Confining the equilibrium size of ¹A₁′ in two electrons on six charges 3/4 (centred pentagon)

Two electrons move in the continuum around fixed point charges: X(2), X(3), X(4), X(5) and X(6) go round a regular pentagon, at a distance R from X(1) at its centre. In atomic units Ĥ = h₁ + h₂ + 1/r₁₂ + C/R, with h = −∇²/2 − (3/4)/r_X(1) − (3/4)/r_X(2) − (3/4)/r_X(3) − (3/4)/r_X(4) − (3/4)/r_X(5) − (3/4)/r_X(6). Here C/R is the centres' exact repulsion, so C is 5·(9/16)/1 + 5·(9/16)/1.1756 + 5·(9/16)/1.9021 ≈ 6.684. The point group is D5h, with X(1) at (0, 0, 0)R and X(2) at (1.00, 0, 0)R and the others placed by symmetry. E(R) is the lowest level in ¹A₁′ (totally symmetric). Where is its minimum, with the shape held fixed?

Bounds are rounded outwards (lower ones down, upper ones up), C is rounded down in the bound for small R, and each chord's constant term comes from its rounded slope. Gaps and the percentage come from the printed numbers, and the gaps are rounded up.

At each size, h is replaced by certified lower bounds on its levels, and 1/r₁₂ by the smaller (Q r₁₂ Q)⁻¹ on a set Q of orbital pairs. That is Bazley's lower bound on E, and it also gives a ρ below the next level. A normalized ψ of K correlated Gaussians gives the upper bound λ, with residual r = (Ĥ − λ)ψ. For a shift c that makes Ĥ + c positive, (Ĥ − E)(Ĥ − ρ)/(Ĥ + c) ≥ 0. This weighted form of Temple's inequality puts E within the gap μ(ρ + c)/(ρ − λ) of λ, for a certified μ ≥ ⟨r|(Ĥ + c)⁻¹|r⟩, rounded up far enough to cover the rounding of λ. An uncertified scan with a small basis locates the well and guides the choice of sizes. At R = 3.9, where ρ = −0.188 and c = 2.057:

K | λ | weighted gap
8 | −0.4452 | 0.00834·1.869/0.2572 ≤ 0.0607
16 | −0.4482 | 0.00182·1.869/0.2602 ≤ 0.0131
32 | −0.44890 | 0.000330·1.869/0.26090 ≤ 0.00237
64 | −0.449010 | 3.43×10⁻⁵·1.869/0.261010 ≤ 0.000246
128 | −0.4490216 | 3.45×10⁻⁶·1.869/0.2610216 ≤ 0.0000248

The well's lowest upper bound is U = −0.4490216, at R = 3.9. Other sizes, each with its own c, can do with fewer Gaussians where they lie well above that:

R | Bazley | ρ | K | λ | weighted gap | best lower bound L | seconds
2 | −0.3180 | 0.470 | 8 | −0.3005 | 0.00580·2.629/0.7705 ≤ 0.0198 | −0.3180 | 12
3.3 | −0.4506 | −0.090 | 64 | −0.443538 | 2.84×10⁻⁵·1.855/0.353538 ≤ 0.000150 | −0.443688 | 40
3.73 | −0.4546 | −0.164 | 128 | −0.4486894 | 3.48×10⁻⁶·1.855/0.2846894 ≤ 0.0000227 | −0.4487121 | 140
3.84 | −0.4556 | −0.180 | 128 | −0.4489847 | 3.36×10⁻⁶·1.85/0.2689847 ≤ 0.0000232 | −0.4490079 | 120
3.9 | −0.4553 | −0.188 | 128 | −0.4490216 | 3.45×10⁻⁶·1.869/0.2610216 ≤ 0.0000248 | −0.4490464 | 100
3.96 | −0.4553 | −0.195 | 128 | −0.4489818 | 3.62×10⁻⁶·1.868/0.2539818 ≤ 0.0000267 | −0.4490085 | 120
4.07 | −0.4547 | −0.207 | 128 | −0.4487346 | 3.54×10⁻⁶·1.881/0.2417346 ≤ 0.0000276 | −0.4487622 | 130
4.5 | −0.4514 | −0.246 | 128 | −0.4462540 | 3.88×10⁻⁶·1.939/0.2002540 ≤ 0.0000376 | −0.4462916 | 120
5.7 | −0.4394 | −0.312 | 64 | −0.436160 | 4.65×10⁻⁵·2.356/0.124160 ≤ 0.000883 | −0.437043 | 43
6.4 | −0.4357 | −0.335 | 64 | −0.43264 | 4.71×10⁻⁵·2.461/0.09764 ≤ 0.00119 | −0.43383 | 37
6.8 | −0.4348 | −0.348 | 128 | −0.432077 | 4.58×10⁻⁶·2.49/0.084077 ≤ 0.000136 | −0.432213 | 110
7.3 | −0.4355 | −0.361 | 64 | −0.43282 | 4.50×10⁻⁵·2.544/0.07182 ≤ 0.00160 | −0.43442 | 37
7.7 | −0.4371 | −0.371 | 64 | −0.43451 | 4.34×10⁻⁵·2.582/0.06351 ≤ 0.00177 | −0.43628 | 42
9.2 | −0.4490 | −0.400 | 128 | −0.446211 | 2.12×10⁻⁶·2.694/0.046211 ≤ 0.000124 | −0.446335 | 110

Scaling lengths by R turns R²Ĥ into a kinetic energy plus R times a fixed potential, so R²E is concave and lies above its chords. Between sizes a and b, R²(E − U) is therefore at least its own chord less |U|(R − a)(b − R). Give each size with L > U the reach w = R√((L − U)/|U|), rounded down. By Cauchy–Schwarz, E stays above U between two sizes whose reaches add up to more than the step between them:

R | L − U | w | w + next w, against the step
2 | 0.1310216 | 1.08 | 1.439 > 1.3
3.3 | 0.0053336 | 0.359 | 0.4569 > 0.43
3.73 | 0.0003095 | 0.0979 | 0.1191 > 0.11
3.84 | 0.0000137 | 0.0212 | —
3.9 | −0.0000248 | no reach | —
3.96 | 0.0000131 | 0.0213 | 0.1191 > 0.11
4.07 | 0.0002594 | 0.0978 | 0.4478 > 0.43
4.5 | 0.0027300 | 0.35 | 1.28 > 1.2
5.7 | 0.0119786 | 0.93 | 2.1 > 0.7
6.4 | 0.0151916 | 1.17 | 2.48 > 0.4
6.8 | 0.0168086 | 1.31 | 2.62 > 0.5
7.3 | 0.0146016 | 1.31 | 2.6 > 0.4
7.7 | 0.0127416 | 1.29 | 2.001 > 1.5
9.2 | 0.0026866 | 0.711 | —

For small R, uniting the centres and dropping the electrons' repulsion (1s², charge 9/2) gives E ≥ −20.25 + 6.6835/R, which is at least 2.02 up to R = 0.3. Its reach there is 0.703, and 1.783 > 1.7 joins it to R = 2. Over R ≤ 9.2, then, E is lowest between R = 3.84 and 3.96 (±1.5%), which proves a local minimum. The chords there, rounded down to R²E ≥ 6.7618197 − 3.4850809R and 6.8964411 − 3.5195992R, keep E above −0.449058 and −0.449057, so that minimum is in [−0.449058, −0.4490216]. E is at least −0.432213 at R = 6.8 and down to −0.446211 or less at 9.2, so a barrier separates the well from the latter size. Scaling a trial function of kinetic energy T from its own size a gives E(R) ≤ T(a/R)² + (λ − T)(a/R). That is weakest between R = 6.8 and 7.3, where T = 0.4313 and 0.4555, and keeps E below −0.431 all the way. So the barrier is between 0.0168086 and 0.018058 high. The minimum is at least 0.113442 above separated centres with one 1s electron on a charge 3/4 and one 1s electron on another charge 3/4 (−9/32 − 9/32 = −0.5625). Bazley's bounds alone first exceed U at R = 2 and 5.7, going outwards.